From DG towards DQG, one inequality at a time: chlorine azide (ClNNN), (6e, 6o)

The model geometry is planar Cs, with these bond lengths in Å: N1–Cl 1.71; N1–N2 1.23; N2–N3 1.13. Angles: N1–N2–N3 180°, Cl–N1–N2 116°. H is the Coulomb Hamiltonian of 6 electrons in the 6 natural orbitals of a ¹A′ CASSCF/cc-pVDZ solution, with 16 inner orbitals (13 a′, 3 a″) kept full. This finite model is defined by its integrals in double precision, and its lower bounds say nothing about the continuum.

Orbitals (Cs labels; main atomic weights):
1 (a′): σ(N1–Cl); Cl 3p 40%, N1 2p 39%
2 (a″): mixed π; N3 2p 61%, N2 2p 20%
3 (a′): in-plane π(N2–N3); N3 2p 45%, N2 2p 38%
4 (a′): in-plane π*(N2–N3); N3 2p 51%, N2 2p 36%
5 (a″): π*(N–N); N2 2p 41%, N3 2p 37%
6 (a′): σ*(N1–Cl); N1 2p 39%, Cl 3p 39%

The determinant Φ with occupations |222000⟩ lies at −622.7188 hartree. E is H's lowest singlet eigenvalue, in millihartree (mEh) from there, and −E will be called the correlation energy. Starting from the DG lower bound, how much does each short violated inequality of type Q buy?

Energy bounds are rounded outwards (lower ones down, upper ones up). The gaps and percentages that follow come from the printed numbers.

⟨H⟩ is linear in the one- and two-electron density matrices (the moments), so its minimum under conditions that every state obeys is a lower bound, here certified in interval arithmetic. The minimizing moments are called the optimum. With annihilators a, occupations n = a†a and their total N, ⟨B†B⟩ ≥ 0 for any linear combination B of monomials aa (D), a†a† (Q) or a†a (G). The moments are spin-invariant, and obey the sum rules ⟨X(N − 6)⟩ = ⟨XS_z⟩ = 0 for X = 1 or a†a.

Full CI (95 ¹A′ functions) gives a state Ψ with the leading weights |222000⟩ 0.915, |211110⟩ 0.021, |202020⟩ 0.018, |220200⟩ 0.018, |022002⟩ 0.0098, |121002⟩ 0.0034 and occupations 1.964, 1.933, 1.926, 0.073, 0.066, 0.037. Ψ proves E ≤ −113.86 and is numerically exact, so a lower bound's gap to that is its own slack. DG gives E ≥ −123.29, a gap of 8.3% of the correlation energy, and DQG gives E ≥ −121.01 (6.3%, in 0.09 s). Each step below finds a few monomials that expose a violation in the last optimum, imposes the condition on all their combinations (a small block of its matrix), and minimizes again. Progress is given as a share of the way from DG to DQG. Moments are uncertified, and those of the DG optimum include the occupations 1.961, 1.922, 1.917, 0.082, 0.076, 0.041.

Step 1. The optimum violates Q on orbitals 2 [mixed π], 3 [in-plane π(N2–N3)] and 5 [π*(N–N)]. Take B₁ = a†₅↑a†₅↓, B₂ = a†₂↑a†₂↓ and B₃ = a†₃↑a†₃↓.
rounded mean of | Ψ | DG
B₁†B₁ = (1−n₅↑)(1−n₅↓) = 1 − n₅↑ − n₅↓ + n₅↑n₅↓ | 0.955 | 0.951
B₂†B₂ = (1−n₂↑)(1−n₂↓) = 1 − n₂↑ − n₂↓ + n₂↑n₂↓ | 0.021 | 0.023
B₃†B₃ = (1−n₃↑)(1−n₃↓) = 1 − n₃↑ − n₃↓ + n₃↑n₃↓ | 0.021 | 0.019
B₁†B₂ = a₅↓a₅↑a†₂↑a†₂↓ = a†₂↑a†₂↓a₅↓a₅↑ | −0.138 | −0.151
B₁†B₃ = a₅↓a₅↑a†₃↑a†₃↓ = a†₃↑a†₃↓a₅↓a₅↑ | −0.014 | −0.038
B₂†B₃ = a₂↓a₂↑a†₃↑a†₃↓ = a†₃↑a†₃↓a₂↓a₂↑ | 0.005 | −0.007
For B = B₁ + 5B₂ + 3B₃, the last column gives ⟨B†B⟩ = 0.951 + 25×0.023 + 9×0.019 − 10×0.151 − 6×0.038 − 30×0.007 = −0.251, against 0.355 in Ψ. Then E ≥ −123.02, up by 0.27, and 12% of the way.

Step 2. The optimum violates Q on orbitals 3 [in-plane π(N2–N3)] and 4 [in-plane π*(N2–N3)]. Take B₁ = a†₄↑a†₄↓ and B₂ = a†₃↑a†₃↓.
rounded mean of | Ψ | after step 1
B₁†B₁ = (1−n₄↑)(1−n₄↓) = 1 − n₄↑ − n₄↓ + n₄↑n₄↓ | 0.9497 | 0.9491
B₂†B₂ = (1−n₃↑)(1−n₃↓) = 1 − n₃↑ − n₃↓ + n₃↑n₃↓ | 0.0215 | 0.0199
B₁†B₂ = a₄↓a₄↑a†₃↑a†₃↓ = a†₃↑a†₃↓a₄↓a₄↑ | −0.1358 | −0.1463
In the last column the cross term's size exceeds the Cauchy–Schwarz limit √(0.9491×0.0199) = 0.1374. For B = B₁ + 6B₂, ⟨B†B⟩ = 0.9491 + 36×0.0199 − 12×0.1463 = −0.0901, against 0.0941 in Ψ. Then E ≥ −123.00, up by 0.02, and 13% of the way.

Step 3. The optimum violates Q on orbitals 1 [σ(N1–Cl)], 3 [in-plane π(N2–N3)] and 4 [in-plane π*(N2–N3)]. Take B₁ = a†₄↑a†₄↓, B₂ = a†₃↑a†₃↓ and B₃ = a†₁↑a†₁↓.
rounded mean of | Ψ | after step 2
B₁†B₁ = (1−n₄↑)(1−n₄↓) = 1 − n₄↑ − n₄↓ + n₄↑n₄↓ | 0.9497 | 0.9488
B₂†B₂ = (1−n₃↑)(1−n₃↓) = 1 − n₃↑ − n₃↓ + n₃↑n₃↓ | 0.0215 | 0.0225
B₃†B₃ = (1−n₁↑)(1−n₁↓) = 1 − n₁↑ − n₁↓ + n₁↑n₁↓ | 0.0130 | 0.0160
B₁†B₂ = a₄↓a₄↑a†₃↑a†₃↓ = a†₃↑a†₃↓a₄↓a₄↑ | −0.1358 | −0.1462
B₁†B₃ = a₄↓a₄↑a†₁↑a†₁↓ = a†₁↑a†₁↓a₄↓a₄↑ | −0.0264 | −0.0729
B₂†B₃ = a₃↓a₃↑a†₁↑a†₁↓ = a†₁↑a†₁↓a₃↓a₃↑ | 0.0055 | 0.0041
For B = B₁ + 5B₂ + 3B₃, the last column gives ⟨B†B⟩ = 0.9488 + 25×0.0225 + 9×0.0160 − 10×0.1462 − 6×0.0729 + 30×0.0041 = −0.1211, against 0.2528 in Ψ. Then E ≥ −122.95, up by 0.05, and 15% of the way.

Step 4. The optimum violates Q on orbitals 1 [σ(N1–Cl)], 4 [in-plane π*(N2–N3)] and 6 [σ*(N1–Cl)]. Take B₁ = a†₆↑a†₆↓, B₂ = a†₄↑a†₄↓ and B₃ = a†₁↑a†₁↓.
rounded mean of | Ψ | after step 3
B₁†B₁ = (1−n₆↑)(1−n₆↓) = 1 − n₆↑ − n₆↓ + n₆↑n₆↓ | 0.9779 | 0.9782
B₂†B₂ = (1−n₄↑)(1−n₄↓) = 1 − n₄↑ − n₄↓ + n₄↑n₄↓ | 0.9497 | 0.9482
B₃†B₃ = (1−n₁↑)(1−n₁↓) = 1 − n₁↑ − n₁↓ + n₁↑n₁↓ | 0.0130 | 0.0164
B₁†B₂ = a₆↓a₆↑a†₄↑a†₄↓ = a†₄↑a†₄↓a₆↓a₆↑ | 0.0041 | 0.0124
B₁†B₃ = a₆↓a₆↑a†₁↑a†₁↓ = a†₁↑a†₁↓a₆↓a₆↑ | −0.1019 | −0.1168
B₂†B₃ = a₄↓a₄↑a†₁↑a†₁↓ = a†₁↑a†₁↓a₄↓a₄↑ | −0.0264 | −0.0701
For B = 2B₁ + B₂ + 14B₃, the last column gives ⟨B†B⟩ = 4×0.9782 + 0.9482 + 196×0.0164 + 4×0.0124 − 56×0.1168 − 28×0.0701 = −0.3786, against 0.9801 in Ψ. Then E ≥ −122.84, up by 0.11, and 20% of the way.

Step 5. The optimum violates Q on orbitals 2 [mixed π], 3 [in-plane π(N2–N3)] and 4 [in-plane π*(N2–N3)]. Take B₁ = a†₄↑a†₄↓, B₂ = a†₂↑a†₂↓ and B₃ = a†₃↑a†₃↓.
rounded mean of | Ψ | after step 4
B₁†B₁ = (1−n₄↑)(1−n₄↓) = 1 − n₄↑ − n₄↓ + n₄↑n₄↓ | 0.9497 | 0.9473
B₂†B₂ = (1−n₂↑)(1−n₂↓) = 1 − n₂↑ − n₂↓ + n₂↑n₂↓ | 0.0211 | 0.0245
B₃†B₃ = (1−n₃↑)(1−n₃↓) = 1 − n₃↑ − n₃↓ + n₃↑n₃↓ | 0.0215 | 0.0230
B₁†B₂ = a₄↓a₄↑a†₂↑a†₂↓ = a†₂↑a†₂↓a₄↓a₄↑ | −0.0216 | −0.0437
B₁†B₃ = a₄↓a₄↑a†₃↑a†₃↓ = a†₃↑a†₃↓a₄↓a₄↑ | −0.1358 | −0.1458
B₂†B₃ = a₂↓a₂↑a†₃↑a†₃↓ = a†₃↑a†₃↓a₂↓a₂↑ | 0.0049 | −0.0024
For B = B₁ + 2B₂ + 5B₃, the last column gives ⟨B†B⟩ = 0.9473 + 4×0.0245 + 25×0.0230 − 4×0.0437 − 10×0.1458 − 20×0.0024 = −0.0605, against 0.2252 in Ψ. Then E ≥ −122.79, up by 0.05, and 22% of the way.

Step 6. The optimum violates Q on orbitals 1 [σ(N1–Cl)], 2 [mixed π], 5 [π*(N–N)] and 6 [σ*(N1–Cl)]. Take B₁ = a†₅↑a†₅↓, B₂ = a†₂↑a†₂↓ and B₃ = a†₁↑a†₆↓.
rounded mean of | Ψ | after step 5
B₁†B₁ = (1−n₅↑)(1−n₅↓) = 1 − n₅↑ − n₅↓ + n₅↑n₅↓ | 0.9547 | 0.9500
B₂†B₂ = (1−n₂↑)(1−n₂↓) = 1 − n₂↑ − n₂↓ + n₂↑n₂↓ | 0.0211 | 0.0245
B₃†B₃ = (1−n₁↑)(1−n₆↓) = 1 − n₁↑ − n₆↓ + n₁↑n₆↓ | 0.0036 | 0.0011
B₁†B₂ = a₅↓a₅↑a†₂↑a†₂↓ = a†₂↑a†₂↓a₅↓a₅↑ | −0.1377 | −0.1479
B₁†B₃ = a₅↓a₅↑a†₁↑a†₆↓ = a†₁↑a†₆↓a₅↓a₅↑ | 0.0000 | 0.0004
B₂†B₃ = a₂↓a₂↑a†₁↑a†₆↓ = a†₁↑a†₆↓a₂↓a₂↑ | 0.0000 | −0.0026
For B = B₁ + 6B₂ + 6B₃, the last column gives ⟨B†B⟩ = 0.9500 + 36×0.0245 + 36×0.0011 − 12×0.1479 + 12×0.0004 − 72×0.0026 = −0.0856, against 0.1915 in Ψ. Then E ≥ −122.79, with no visible gain.

Step 7. The optimum violates Q on orbitals 1 [σ(N1–Cl)], 3 [in-plane π(N2–N3)], 4 [in-plane π*(N2–N3)] and 6 [σ*(N1–Cl)]. Take B₁ = a†₃↑a†₆↑, B₂ = a†₁↑a†₄↑ and B₃ = a†₃↑a†₄↑.
rounded mean of | Ψ | after step 6
B₁†B₁ = (1−n₃↑)(1−n₆↑) = 1 − n₃↑ − n₆↑ + n₃↑n₆↑ | 0.03165 | 0.03101
B₂†B₂ = (1−n₁↑)(1−n₄↑) = 1 − n₁↑ − n₄↑ + n₁↑n₄↑ | 0.01340 | 0.00709
B₃†B₃ = (1−n₃↑)(1−n₄↑) = 1 − n₃↑ − n₄↑ + n₃↑n₄↑ | 0.00514 | 0.00449
B₁†B₂ = a₆↑a₃↑a†₁↑a†₄↑ = a†₁↑a†₄↑a₆↑a₃↑ | −0.00091 | −0.00150
B₁†B₃ = −(1 − n₃↑)a†₄↑a₆↑ | −0.00467 | −0.00462
B₂†B₃ = −(1 − n₄↑)a†₃↑a₁↑ | −0.00615 | −0.00548
For B = B₁ + 3B₂ + 4B₃, the last column gives ⟨B†B⟩ = 0.03101 + 9×0.00709 + 16×0.00449 − 6×0.00150 − 8×0.00462 − 24×0.00548 = −0.01082, against 0.04407 in Ψ. Then E ≥ −122.77, up by 0.02, and 23% of the way.

Step 8. The optimum violates Q on orbitals 1 [σ(N1–Cl)], 2 [mixed π] and 5 [π*(N–N)]. Take B₁ = a†₅↑a†₅↓, B₂ = a†₂↑a†₂↓ and B₃ = a†₁↑a†₁↓.
rounded mean of | Ψ | after step 7
B₁†B₁ = (1−n₅↑)(1−n₅↓) = 1 − n₅↑ − n₅↓ + n₅↑n₅↓ | 0.95469 | 0.95002
B₂†B₂ = (1−n₂↑)(1−n₂↓) = 1 − n₂↑ − n₂↓ + n₂↑n₂↓ | 0.02113 | 0.02440
B₃†B₃ = (1−n₁↑)(1−n₁↓) = 1 − n₁↑ − n₁↓ + n₁↑n₁↓ | 0.01298 | 0.01762
B₁†B₂ = a₅↓a₅↑a†₂↑a†₂↓ = a†₂↑a†₂↓a₅↓a₅↑ | −0.13771 | −0.14751
B₁†B₃ = a₅↓a₅↑a†₁↑a†₁↓ = a†₁↑a†₁↓a₅↓a₅↑ | −0.00351 | −0.02545
B₂†B₃ = a₂↓a₂↑a†₁↑a†₁↓ = a†₁↑a†₁↓a₂↓a₂↑ | 0.00115 | −0.00140
For B = B₁ + 6B₂ + 2B₃, the last column gives ⟨B†B⟩ = 0.95002 + 36×0.02440 + 4×0.01762 − 12×0.14751 − 4×0.02545 − 24×0.00140 = −0.00662, against 0.12833 in Ψ. Then E ≥ −122.77, with no visible gain.

Step 9. The optimum violates Q on orbitals 1 [σ(N1–Cl)], 3 [in-plane π(N2–N3)], 4 [in-plane π*(N2–N3)] and 6 [σ*(N1–Cl)]. Take B₁ = a†₄↑a†₆↑, B₂ = a†₃↑a†₄↑ and B₃ = a†₁↑a†₆↑.
rounded mean of | Ψ | after step 8
B₁†B₁ = (1−n₄↑)(1−n₆↑) = 1 − n₄↑ − n₆↑ + n₄↑n₆↑ | 0.945948 | 0.947860
B₂†B₂ = (1−n₃↑)(1−n₄↑) = 1 − n₃↑ − n₄↑ + n₃↑n₄↑ | 0.005141 | 0.004369
B₃†B₃ = (1−n₁↑)(1−n₆↑) = 1 − n₁↑ − n₆↑ + n₁↑n₆↑ | 0.003723 | 0.001959
B₁†B₂ = (1 − n₄↑)a†₃↑a₆↑ | −0.000146 | 0.004491
B₁†B₃ = −(1 − n₆↑)a†₁↑a₄↑ | −0.000114 | 0.011074
B₂†B₃ = a₄↑a₃↑a†₁↑a†₆↑ = a†₁↑a†₆↑a₄↑a₃↑ | −0.003655 | −0.002827
For B = B₁ − 32B₂ − 49B₃, the last column gives ⟨B†B⟩ = 0.947860 + 1024×0.004369 + 2401×0.001959 − 64×0.004491 − 98×0.011074 − 3136×0.002827 = −0.112873, against 3.707691 in Ψ. Then E ≥ −122.77, with no visible gain.

Step 10. The optimum violates Q on orbitals 1 [σ(N1–Cl)], 3 [in-plane π(N2–N3)] and 6 [σ*(N1–Cl)]. Take B₁ = a†₁↑a†₃↓, B₂ = a†₁↑a†₆↓ and B₃ = a†₁↓a†₆↑.
rounded mean of | Ψ | after step 9
B₁†B₁ = (1−n₁↑)(1−n₃↓) = 1 − n₁↑ − n₃↓ + n₁↑n₃↓ | 0.004399 | 0.008521
B₂†B₂ = (1−n₁↑)(1−n₆↓) = 1 − n₁↑ − n₆↓ + n₁↑n₆↓ | 0.003575 | 0.001182
B₃†B₃ = (1−n₁↓)(1−n₆↑) = 1 − n₁↓ − n₆↑ + n₁↓n₆↑ | 0.003575 | 0.001182
B₁†B₂ = −(1 − n₁↑)a†₆↓a₃↓ | −0.000127 | −0.001610
B₁†B₃ = a₃↓a₁↑a†₁↓a†₆↑ = a†₁↓a†₆↑a₃↓a₁↑ | −0.000012 | 0.000962
B₂†B₃ = a₆↓a₁↑a†₁↓a†₆↑ = a†₁↓a†₆↑a₆↓a₁↑ | 0.000148 | 0.000806
For B = 2B₁ + 7B₂ − 6B₃, the last column gives ⟨B†B⟩ = 4×0.008521 + 49×0.001182 + 36×0.001182 − 28×0.001610 − 24×0.000962 − 84×0.000806 = −0.001318, against 0.305771 in Ψ. Then E ≥ −122.77, with no visible gain.

At step 10, withdrawing the block of step 1, 2, 3, 4, 5, 6, 7, 8, 9 or 10 would cost 0.06, under 0.01, under 0.01, 0.11, 0.03, under 0.01, 0.02, under 0.01, under 0.01 or under 0.01 mEh. After step 10 the search finds nothing more to add. After step 10, the whole matrix still has an eigenvalue of −0.023 in Q.